Delsarte–Yudin bounds for 43 particles on the sphere S⁴ with the double-Gaussian potential exp(−r²) − 0.5 exp(−3r²)

N = 43 classical particles lie on the unit sphere in ℝ⁵, and r is the chord between two. The energy E sums exp(−r²) − 0.5 exp(−3r²) over all 903 pairs, and E₀ is its minimum. Particles may coincide.

Bounds are rounded outwards (lower ones down, upper ones up). Gaps and the slack on the trial come from the printed bounds.

Write exp(−r²) − 0.5 exp(−3r²) as f(t), with t = x·y = 1 − r²/2. The zonal polynomials of S⁴ are P₁ = t, P₂ = (5t² − 1)/4, P₃ = (7t³ − 3t)/4, P₄ = (21t⁴ − 14t² + 1)/8, P₅ = (33t⁵ − 30t³ + 5t)/8, … By the addition theorem, each structure factor S_k = 1 + (2/43) Σ_pairs P_k(t) is a sum of squares. For h = Σ c_k P_k,
E = 924.5 c₀ − 21.5 h(1) + Σ_pairs (f − h) + 21.5 Σ_(k≥1) c_k S_k,
so E₀ ≥ 924.5 c₀ − 21.5 h(1) if h ≤ f and c₁, c₂, … ≥ 0. Numerically f = 0.180 + 0.296 P₁ + 0.168 P₂ + 0.0120 P₃ − 0.0515 P₄ − 0.0501 P₅ − 0.0308 P₆ + … The negative P₄ term rules out h = f.

Linear programs find h, and interval arithmetic proves h ≤ f. The dual optimum (uncertified) gives a particle w partners at each contact point t, and its first negative S_k shows the least degree worth trying next.
degree | t (w) with w ≥ 0.01 | f(t) | lower bound | next S_k ≤ −0.002 (k ≤ 20) | seconds
1 | −0.024 (42) | 0.128 | 115.5 | S₂ = −9.5 | 0.06
2 | −1 (2.1), −0.112 (34.8), 1 (5) | 0.018, 0.108, 0.5 | 135.485 | – | 0.03

The best of 300 descents puts the particles on 10 sites, to within r = 0.02: 3 sites holding 5 and 7 sites holding 4. Pairs of sites lie at t = −0.998 (×3), −0.997 (×2), −0.046 (×3), −0.021 (×12), −0.001 (×6), 0.001 (×4), 0.023 (×12), 0.050 (×3). Its S_k start 0.0034, 0.036, 0.18, 13, 0.13, 5.8. Its verified energy gives 135.485 ≤ E₀ ≤ 136.474. Random positions average 162.94, so the correlation energy (the amount that the upper bound saves) is 26.47. Relative to the correlation energy, the gap is 79% at degree 1 and 3.7% at 2.

A short certificate is exactly
h = 0.15811 + 0.2408 P₁ + 0.101 P₂,
with h ≤ f proved on 9 subintervals. It has h(1) = 0.49991 against f(1) = 0.5, so E₀ ≥ 135.42. Its slack on the trial is 1.05. From unrounded values, the S_k supply 9.2% of that, including S₂ (7.5%). The table shares out the rest, assigning the trial's pairs to the nearest local minimum of f − h.
t | P₁, P₂ | f | h | pairs | share of slack
−1 | −1, 1 | 0.01831 | 0.01831 | 92 | 1.1%
−0.112 | −0.112, −0.234 | 0.10754 | 0.10747 | 739 | 89.1%
1 | 1, 1 | 0.50000 | 0.49991 | 72 | 0.6%

The same h gives E₀ ≥ 0.079055N² − 0.249955N for every N.
N | lower | trial's sites × occupancy | upper
41 | 122.643 | 1×5 + 9×4 | 123.551
42 | 128.954 | 2×5 + 8×4 | 129.947
43 | 135.42 | 3×5 + 7×4 | 136.474
44 | 142.05 | 4×5 + 6×4 | 143.14
45 | 148.83 | 5×5 + 5×4 | 149.93

Must particles come close? If all pairs have r ≥ r₀, h ≤ f is only needed there, and degree 20 gives E ≥ 135.685 for r₀ = 0.05, E ≥ 136.259 for r₀ = 0.1 and E ≥ 138.26 for r₀ = 0.2. The last exceeds the upper bound, so every ground state has a pair with r < 0.2.